LiH₃⁵⁺ as a zigzag: a lower bound from the local energy of a combination of Slater functions

An electron moves around these fixed nuclei, with positions (x, y, z) in bohr:
  1: charge 3 at (0.133, 0.046, 0)
  2: charge 1 at (−0.467, −0.498, 0)
  3: charge 1 at (−1.267, −0.098, 0)
  4: charge 1 at (−1.867, −0.642, 0)
E is the ground-state energy. In atomic units, without the constant repulsion between the nuclei, H = −∇²/2 + V, where V is the sum over the nuclei of −(charge)/(distance from the nucleus). Write Δ for ∇².
A variational calculation with many Gaussians gives E ≈ −7.011 (computed). The task is to prove a lower bound without a basis set.

Terms that are alike share a coefficient, and are written as sums:
  Σ is over all the nuclei
  Σ_A is over nucleus 1
  Σ_B is over nucleus 2
  Σ_C is over nucleus 3
  Σ_D is over nucleus 4
  Σ_K is over the pair (1, 2), 0.81 apart
  Σ_L is over the pair (3, 4), 0.81 apart
  Σ_M is over the pair (2, 3), 0.89 apart
Inside a sum, a is the electron's distance from the first nucleus and b from the second. So |∇a| = 1 and Δa = 2/a, and c = ∇a·∇b is the cosine of the angle between the directions to the two nuclei. Also r² = x² + y² + z².

For a positive function P, which may have cusps but no kink across a surface, the local energy of φ = P is
  W = Hφ/φ = V − ΔP/(2P).
For any state ψ, integration by parts gives ⟨ψ|H − W|ψ⟩ = ∫|∇ψ − ψ∇φ/φ|²/2 ≥ 0, so E ≥ inf W (Barta's inequality). If P is a linear combination of fixed functions, W ≥ a given bound is one linear constraint on the coefficients for each point, so the best bound comes from linear programs, and needs no integrals. Only a few constraints are active. Adding a multiple of f to P changes W at the rate ((V − W)f − Δf/2)/P. The sum of these rates, weighted by the active constraints' Lagrange multipliers, is the rate at which the best bound starts to change, so it gives the coefficient's sign. The exception is an f that outgrows P far away, as a negative coefficient would then make P negative. Limits are for ε → 0⁺. Where W diverges, the constraint is that its leading coefficient is not negative, and the rates are those of that coefficient. The rates use the printed coefficients. Multipliers and optimized values are only computed. The multipliers add up to 1, apart from those where W diverges, and negligible ones are left out. “Proved” means that P > 0 and W ≥ the bound were verified for all configurations by interval arithmetic on boxes, with 1/r as a coordinate far away, and with each pole bounded through its coefficient. Proved bounds are rounded down, and the gaps and their percentages come from the bounds and E as printed.

Far away, W tends to −k²/2 if P falls off as exp(−kr), so the bound can only approach E if k ≤ √(−2E) ≈ 3.74. Start with equal orbitals on all the nuclei, P = Σ(exp(−3.2a)). At a nucleus, W has a pole with coefficient 3.2/P minus the charge. For one nucleus of each kind:
  nucleus 1: P ≈ 1.087, coefficient −0.056
  nucleus 2: P ≈ 1.143, coefficient 1.800
  nucleus 3: P ≈ 1.143, coefficient 1.800
  nucleus 4: P ≈ 1.087, coefficient 1.944
A negative pole leaves W unbounded below, so this gives no bound.

Each new term comes from a scan of simple ones, with exponents and constants sized from the variational calculation. Every candidate in turn is added, with all the coefficients roughly optimized, and is set aside if that fails or makes them very large. One of the rest is picked by how close its bound comes to the computed E, with a penalty for a long formula. The other candidates shown are sampled afterwards, favouring those that gain, but leaving out any that beat it or nearly tie. Pairs of the candidates shown are tried too, though some may be skipped. A pair is kept only if it looks clearly better than those tried that include the term picked and have no tiny coefficient. The search also tries dropping a term that it added earlier. These tries are reported only when they are adopted.

Round 1. About 140 candidates are tried for a term βf, including these:
  f = Σ_L((b − a) exp(−3.2b)), Δf = Σ_L((−2/a + 2/b − 12.8 + 6.4a/b − 10.24a + 10.24b + 6.4c) exp(−3.2b)).
  f = Σ_K(exp(−3.2a)/(1 + b)), Δf = Σ_K((−6.4/(a(1 + b)) + 10.24/(1 + b) − 2/(b(1 + b)²) + 6.4c/(1 + b)² + 2/(1 + b)³) exp(−3.2a)).
  f = Σ_D(exp(−3.2a)/(0.5 + a)), Δf = Σ_D((−6.4/(a(0.5 + a)) + 10.24/(0.5 + a) − 2/(a(0.5 + a)²) + 6.4/(0.5 + a)² + 2/(0.5 + a)³) exp(−3.2a)).
  f = Σ_B(exp(−3.2a)/(1 + a)), Δf = Σ_B((−6.4/(a(1 + a)) + 10.24/(1 + a) − 2/(a(1 + a)²) + 6.4/(1 + a)² + 2/(1 + a)³) exp(−3.2a)).
  f = Σ_M(exp(−3.2a)/(1 + b)), Δf = Σ_M((−6.4/(a(1 + b)) + 10.24/(1 + b) − 2/(b(1 + b)²) + 6.4c/(1 + b)² + 2/(1 + b)³) exp(−3.2a)).
With all the coefficients optimized again:
  f | best β | bound
  Σ_L((b − a) exp(−3.2b)) | no bound
  Σ_K(exp(−3.2a)/(1 + b)) | 3.2 | −8.4
  Σ_D(exp(−3.2a)/(0.5 + a)) | no bound
  Σ_B(exp(−3.2a)/(1 + a)) | −0.64 | −9.0
  Σ_M(exp(−3.2a)/(1 + b)) | −0.99 | −9.0
Keep Σ_K(exp(−3.2a)/(1 + b)), so that P = Σ(exp(−3.2a)) + β Σ_K(exp(−3.2a)/(1 + b)).
With β = 3, E ≥ −8.37 is proved, which leaves a gap of 1.4 to the computed E.
At the optimum, the active constraint is:
  (1) (−0.56, 0.15, 0), 0.65 from nucleus 2: multiplier 1

Round 2. About 140 candidates are tried for a term γf, including these:
  f = Σ_L(b exp(−3.2a)), Δf = Σ_L((2/b − 6.4b/a + 10.24b − 6.4c) exp(−3.2a)). It outgrows P far away, so γ ≥ 0.
  f = exp(−3.2√(0.2 + r²)), Δf = (10.24r²/(0.2 + r²) + 3.2r²/((0.2 + r²)√(0.2 + r²)) − 9.6/√(0.2 + r²)) exp(−3.2√(0.2 + r²)).
  f = exp(−3.2√(0.5 + r²)), Δf = (10.24r²/(0.5 + r²) + 3.2r²/((0.5 + r²)√(0.5 + r²)) − 9.6/√(0.5 + r²)) exp(−3.2√(0.5 + r²)).
  f = Σ_M((a + b) exp(−1.6a − 1.6b)), Δf = Σ_M((2/a − 3.2(a + b)/a + 2/b − 3.2(a + b)/b − 6.4(1 + c) + 5.12(1 + c)(a + b)) exp(−1.6a − 1.6b)). It outgrows P far away, so γ ≥ 0.
  f = Σ_B(a exp(−10a)), Δf = Σ_B((2/a − 40 + 100a) exp(−10a)).
With all the coefficients optimized again:
  f | rate at (1) | best γ | bound
  Σ_L(b exp(−3.2a)) | 0.36 | 1.4 | −8.14
  exp(−3.2√(0.2 + r²)) | 0.47 | 0.50 | −8.19
  exp(−3.2√(0.5 + r²)) | 0.31 | 1.3 | −8.10
  Σ_M((a + b) exp(−1.6a − 1.6b)) | 0.79 | 3.6 | −7.78
  Σ_B(a exp(−10a)) | −0.038 | −5.4 | −8.20
Keep Σ_M((a + b) exp(−1.6a − 1.6b)), so that P = Σ(exp(−3.2a)) + β Σ_K(exp(−3.2a)/(1 + b)) + γ Σ_M((a + b) exp(−1.6a − 1.6b)).
With γ = 4 and β = 23, E ≥ −7.8 is proved, which leaves a gap of 0.79.
At the optimum, the active constraints are:
  (1) (−0.33, 0.39, 0), 0.58 from nucleus 1: multiplier 0.601
  (2) (0.27, 0.28, 0), 0.27 from nucleus 1: multiplier 0.39
  (3) (−0.75, −0.26, 0), 0.37 from nucleus 2: multiplier 0.009

Round 3. So far k = 3.2. Try other values in P = Σ(exp(−ka)) + β Σ_K(exp(−ka)/(1 + b)) + γ Σ_M((a + b) exp(−0.5ka − 0.5kb)), optimizing the coefficients for each:
  k = 2.6: no bound
  k = 2.9: no bound
  k = 3.2: −7.78
  k = 3.5: −8.25
  k = 3.7: −8.60
So k stays at 3.2.

Round 4. About 140 candidates are tried for a term δf, including these:
  f = Σ_K(exp(−3.2a − 1.6b)), Δf = Σ_K((−6.4/a − 3.2/b + 2.56(5 + 4c)) exp(−3.2a − 1.6b)).
  f = y² exp(−6√(0.2 + r²)), Δf = (2 + 36r²y²/(0.2 + r²) + 6r²y²/((0.2 + r²)√(0.2 + r²)) − 42y²/√(0.2 + r²)) exp(−6√(0.2 + r²)).
  f = Σ_A(a² exp(−3.2a)), Δf = Σ_A((6 − 19.2a + 10.24a²) exp(−3.2a)). It outgrows P far away, so δ ≥ 0.
  f = Σ_L(exp(−0.64a − 2.56b)), Δf = Σ_L((−1.28/a − 5.12/b + 0.4096(17 + 8c)) exp(−0.64a − 2.56b)).
  f = Σ_K(exp(−3.2a)/(0.5 + b)), Δf = Σ_K((−6.4/(a(0.5 + b)) + 10.24/(0.5 + b) − 2/(b(0.5 + b)²) + 6.4c/(0.5 + b)² + 2/(0.5 + b)³) exp(−3.2a)).
  f = Σ_A(a exp(−6a)), Δf = Σ_A((2/a − 24 + 36a) exp(−6a)).
With all the coefficients optimized again:
  f | rates at (1), (2), (3) | weighted sum | best δ | bound
  Σ_K(exp(−3.2a − 1.6b)) | −0.022, −0.048, −0.026 | −0.032 | −9.9 | −7.62
  y² exp(−6√(0.2 + r²)) | 0.012, 0.0032, −0.0011 | 0.0085 | 5.4 | −7.76
  Σ_A(a² exp(−3.2a)) | 0.052, −0.092, 0.017 | −0.0045 | no gain (meaning under about 1% of what is left to gain)
  Σ_L(exp(−0.64a − 2.56b)) | −0.0056, −0.0016, −0.035 | −0.0043 | no gain
  Σ_K(exp(−3.2a)/(0.5 + b)) | −0.017, −0.019, −0.067 | −0.018 | −10 | −7.61
  Σ_A(a exp(−6a)) | −0.0016, 0.075, −0.011 | 0.028 | 2.0 | −7.76
Keep Σ_K(exp(−3.2a)/(0.5 + b)), so that P = Σ(exp(−3.2a)) + β Σ_K(exp(−3.2a)/(1 + b)) + γ Σ_M((a + b) exp(−1.6a − 1.6b)) + δ Σ_K(exp(−3.2a)/(0.5 + b)).
With δ = −10, γ = 4 and β = 32, E ≥ −7.62 is proved, which leaves a gap of 0.61.
At the optimum, the active constraints are:
  (1) (−0.3, 0.31, 0), 0.51 from nucleus 1: multiplier 0.96
  (2) (−0.4, −0.38, 0), 0.14 from nucleus 2: multiplier 0.04

Round 5. About 140 candidates are tried for a term ηf, including these:
  f = Σ_M(exp(−1.6a − 3.2b)), Δf = Σ_M((−3.2/a − 6.4/b + 2.56(5 + 4c)) exp(−1.6a − 3.2b)).
  f = x exp(−6√(0.5 + r²)), Δf = (36r²x/(0.5 + r²) + 6r²x/((0.5 + r²)√(0.5 + r²)) − 30x/√(0.5 + r²)) exp(−6√(0.5 + r²)).
  f = Σ_C(a² exp(−6a)), Δf = Σ_C((6 − 36a + 36a²) exp(−6a)).
  f = y exp(−3.2√(0.2 + r²))/(0.2 + r²), Δf = (−16y/((0.2 + r²)√(0.2 + r²)) − 10y/(0.2 + r²)² + 10.24r²y/(0.2 + r²)² + 16r²y/((0.2 + r²)²√(0.2 + r²)) + 8r²y/(0.2 + r²)³) exp(−3.2√(0.2 + r²)).
  f = Σ_K((a + b)² exp(−1.6a − 1.6b)), Δf = Σ_K((4(a + b)/a − 3.2(a + b)²/a + 4(a + b)/b − 3.2(a + b)²/b + 4(1 + c) − 12.8(1 + c)(a + b) + 5.12(1 + c)(a + b)²) exp(−1.6a − 1.6b)). It outgrows P far away, so η ≥ 0.
  f = Σ_D(exp(−3.2a)), Δf = Σ_D((10.24 − 6.4/a) exp(−3.2a)).
With all the coefficients optimized again:
  f | rates at (1), (2) | weighted sum | best η | bound
  Σ_M(exp(−1.6a − 3.2b)) | −0.019, 0.028 | −0.017 | −0.77 | −7.60
  x exp(−6√(0.5 + r²)) | −0.0088, −0.0016 | −0.0085 | −15 | −7.50
  Σ_C(a² exp(−6a)) | −0.0035, −0.0091 | −0.0037 | −9.1 | −7.58
  y exp(−3.2√(0.2 + r²))/(0.2 + r²) | 0.46, −0.014 | 0.44 | 0.93 | −7.46
  Σ_K((a + b)² exp(−1.6a − 1.6b)) | 0.063, −0.80 | 0.028 | 0.43 | −7.60
  Σ_D(exp(−3.2a)) | −0.0047, −0.025 | −0.0055 | no gain
Keep y exp(−3.2√(0.2 + r²))/(0.2 + r²), so that P = Σ(exp(−3.2a)) + β Σ_K(exp(−3.2a)/(1 + b)) + γ Σ_M((a + b) exp(−1.6a − 1.6b)) + δ Σ_K(exp(−3.2a)/(0.5 + b)) + ηy exp(−3.2√(0.2 + r²))/(0.2 + r²).
With η = 0.9, δ = −9, γ = 5.3 and β = 34, E ≥ −7.48 is proved, which leaves a gap of 0.47.

In all, P = Σ(exp(−3.2a)) + 34 Σ_K(exp(−3.2a)/(1 + b)) + 5.3 Σ_M((a + b) exp(−1.6a − 1.6b)) − 9 Σ_K(exp(−3.2a)/(0.5 + b)) + 0.9y exp(−3.2√(0.2 + r²))/(0.2 + r²)
gives E ≥ −7.48. The gap is 6.7% of the binding energy, −E.